The best order of 5 unequal ions on a ring

5 classical particles move on a circle of radius 1: 1 of kind A (charge q = 1), 1 of kind B (charge q = 2), 1 of kind C (charge q = 3), 1 of kind D (charge q = 4) and 1 of kind E (charge q = 6). A pair at chord distance r adds qq′/r. Find the order in the ground state, and enclose its energy E₀.

Bounds, including the cost of other orders, are rounded outwards (lower ones down, upper ones up), and the closest rival's energy down and its slack up. Percentages come from the printed bounds.

Clusters first. Each pair is best off diametrically opposite, which gives AB 1 × 1, AC 1 × 1.5, AD 1 × 2, AE 1 × 3, BC 1 × 3, BD 1 × 4, BE 1 × 6, CD 1 × 6, CE 1 × 9, DE 1 × 12. So E₀ ≥ 47.5. The sum of a triple's three such pair energies has the minimum (certified as below) ABC 6.228 (×1), ABD 7.859 (×1), ABE 11.073 (×1), ACD 10.611 (×1), ACE 14.895 (×1), ADE 18.665 (×1), BCD 14.893 (×1), BCE 20.409 (×1), BDE 24.912 (×1), CDE 30.938 (×1). Each pair lies in 3 triples, and dividing the total by 3 gives E₀ ≥ 53.49. The 5 clusters of 4, divided by 3, give 58.29.

In a fixed cyclic order a pair's angle θ stays between 0 and 2π, and with r = 2 sin(θ/2) its energy has a second derivative of at least (1/8)qq′. Under shifts δ with Σqδ = 0, the pairs' Taylor terms ½ × (1/8)qq′(δ − δ′)² add up to Σqδ², as Σq = 16. So trial angles with net torques G (per radian) bound their whole order by E ≥ E_trial − Σ (1/4)G²/q. Take ADCBE at 0, 60.8, 140.7, 204.9, 288.3 degrees. For each later particle, a row gives the distance, the pair energy and the torque on that particle, each calculated from the angles.
A₁ | 1.0121, 3.9523054, 3.3683 | 1.8835, 1.5927551, 0.2844 | 1.953, 1.0240818, −0.113 | 1.1713, 5.1223802, −3.5447
D₂ | 1.2842, 9.3440644, 5.5778 | 1.9027, 4.2046583, 0.6811 | 1.8306, 13.1102912, −2.8843
C₃ | 1.0628, 5.6454799, 4.4998 | 1.9206, 9.3721329, 1.3614
B₄ | 1.3305, 9.0194321, 5.0616
particle | G | slack
A₁ | 0.005 | 6.3×10⁻⁶
D₂ | −0.0063 | 2.5×10⁻⁶
C₃ | 0.001 | 8.3×10⁻⁸
B₄ | 0.0063 | 5.0×10⁻⁶
E₅ | −0.006 | 1.5×10⁻⁶
The rows' pair energies sum to 11.6915225 + 26.6590139 + 15.0176128 + 9.0194321. The minimum for ADCBE is therefore in [62.387565, 62.387582].

trial for ADCBE | lower | upper | gap/E₀
equal spacing | 60.0 | 63.0 | 4.8%
equilibrium rounded to 5° | 62.366 | 62.402 | 0.058%
equilibrium rounded to 1° | 62.3866 | 62.3883 | 0.0027%
equilibrium rounded to 0.1° | 62.387565 | 62.387582 | 2.7×10⁻⁵%
Measured from the final upper bound, the cluster bounds leave 24%, 14% and 6.6%.

The closest rival, ACDBE, taken at 0, 53.6, 133.5, 205.3, 289.2, has the torques −0.0019, 0.0074, 0.0122, −0.0061, −0.0115, so it can't go below its energy less its slack, 62.39169 − 0.00003 = 62.39166. Certifying all 12 orders (up to rotation and reflection) at their equilibria, in interval arithmetic, took 0.01 s.
rank | order | spacings, each to the nearest degree | E, at least
1 | ADCBE | 61, 80, 64, 83, 72 | 62.387578
2 | ACDBE | 54, 80, 72, 84, 71 | 62.39168
3 | ADBCE | 61, 70, 64, 93, 72 | 62.4241
4 | ACEBD | 53, 93, 84, 71, 59 | 62.4550
5 | ABDCE | 45, 70, 81, 94, 70 | 62.4719
6 | ACBDE | 53, 63, 71, 102, 71 | 62.503
7 | ABECD | 45, 83, 94, 81, 58 | 62.505
8 | ACBED | 52, 64, 83, 102, 59 | 62.531
9 | ABCDE | 45, 63, 80, 103, 70 | 62.551
10 | ABEDC | 44, 82, 103, 80, 51 | 62.607
11 | ABCED | 44, 63, 93, 102, 58 | 62.629
12 | ABDEC | 44, 70, 102, 93, 51 | 62.650
The first equilibrium's energy is at most 62.387579. So 62.387578 ≤ E₀ ≤ 62.387579, and the ground state is ADCBE. Any inequivalent order costs at least 0.0041 more, about 0.0066% of E₀.